Spectral gap of a quantum graph with eleven vertices and 19 wires

The wires are AB, AC, AD, BD, BE, CF, CK, EF, EH, GI, HJ, JK of length 1; AJ, DI, DK, FG, FI, GH, IK of length 3. The Hamiltonian is −d²/dx², with ψ continuous and outgoing slopes that add up to zero at each vertex, so λ₁ = 0. Bound the gap λ₂. Then enclose the next levels.

Bounds are rounded outwards (lower ones down, upper ones up). Percentages and ratios come from the printed bounds.

No single cut disconnects the graph, so rearrangement compares it with a ring of the same length 33: λ₂ ≥ 4π²/1089 ≥ 0.0362.

From above, take ψ linear on each wire, with A = −7, B = −6, C = −3, D = −6, E = −2, F = 3, G = 11, H = −1, I = 9, J = −5, K = −4.

wire | ℓ | ∫ψ′² | ∫ψ | ∫ψ²
AB | 1 | 1 | −13/2 | 127/3
AC | 1 | 16 | −5 | 79/3
AD | 1 | 1 | −13/2 | 127/3
AJ | 3 | 4/3 | −18 | 109
BD | 1 | 0 | −6 | 36
BE | 1 | 16 | −4 | 52/3
CF | 1 | 36 | 0 | 3
CK | 1 | 1 | −7/2 | 37/3
DI | 3 | 75 | 9/2 | 63
DK | 3 | 4/3 | −15 | 76
EF | 1 | 25 | 1/2 | 7/3
EH | 1 | 1 | −3/2 | 7/3
FG | 3 | 64/3 | 21 | 163
FI | 3 | 12 | 18 | 117
GH | 3 | 48 | 15 | 111
GI | 1 | 4 | 10 | 301/3
HJ | 1 | 16 | −3 | 31/3
IK | 3 | 169/3 | 15/2 | 61
JK | 1 | 1 | −9/2 | 61/3
all | 33 | 1000/3 | 3 | 3046/3

With its mean removed, λ₂ ≤ (1000/3)/(3046/3 − 3²/33) = 11000/33497 ≤ 0.3284.

On all such functions, ∫ψ′² − 0.3∫ψ² has the diagonal (2.733, 2.7, 2.7, 1.867, 2.7, 1.867, 0.9667, 1.833, 1, 1.833, 1.867) and the off-diagonals −1.05 for ℓ = 1 and −0.4833 for ℓ = 3. Of its pivots 2.73, 2.30, 2.23, 0.349, 0.722, −3.28, 1.04, 2.33, 1.55, 1.11, 0.952, one is negative, so these functions' gap exceeds 0.3. The rest of a general ψ vanishes at the vertices, adds its energy without a cross term, and costs at least π²/9. By Cauchy–Schwarz, 1/λ₂ ≤ 1/0.3 + 9/π², so λ₂ ≥ 0.2355. Dividing the wires into equal elements, the same two arguments give:

length | nodes | lower | upper | width/upper | time
1 | 25 | 0.2796 | 0.2879 | 2.9% | 2 ms
1/2 | 58 | 0.2808 | 0.2829 | 0.74% | 4 ms
1/4 | 124 | 0.28109 | 0.28160 | 0.18% | 10 ms
1/8 | 256 | 0.28115 | 0.28129 | 0.050% | 50 ms

On a wire of length ℓ, a solution of energy k² is fixed by its end values, which allows an exact count. The number of levels below k² is Σ⌊kℓ/π⌋ plus the number of negative Gaussian pivots of the vertex matrix with diagonal Σ cot kℓ and off-diagonals −1/sin kℓ.

Here every kℓ is below π, so only the pivots count.

k | pivots, A to K | count
0.53026 | 5.10, 4.35, 4.21, 0.502, 0.556, −23.1, 1.71, 3.82, 2.76, 1.69, 0.00045 | 1
0.53027 | 5.10, 4.35, 4.21, 0.502, 0.555, −23.2, 1.71, 3.82, 2.76, 1.69, −0.00087 | 2

The count alone gives 0.281175 ≤ λ₂ ≤ 0.281187, and its lower bound is 7.8 times the first one.

The same count encloses the next levels, here beside Friedlander's lower bound (nπ/66)² and the levels ((n − 1)π/33)² of an interval, which are no bound in general.

n | Friedlander | interval | lower | upper
3 | 0.0203 | 0.0363 | 0.4282 | 0.4283
4 | 0.0362 | 0.0816 | 0.5519 | 0.5520
5 | 0.0566 | 0.145 | 0.6132 | 0.6134
6 | 0.0815 | 0.227 | 0.7471 | 0.7473
7 | 0.111 | 0.326 | 0.8710 | 0.8712
8 | 0.145 | 0.444 | 1.118 | 1.119
9 | 0.183 | 0.580 | 1.241 | 1.243
10 | 0.226 | 0.734 | 1.554 | 1.555
11 | 0.274 | 0.906 | 1.971 | 1.972
12 | 0.326 | 1.10 | 2.177 | 2.178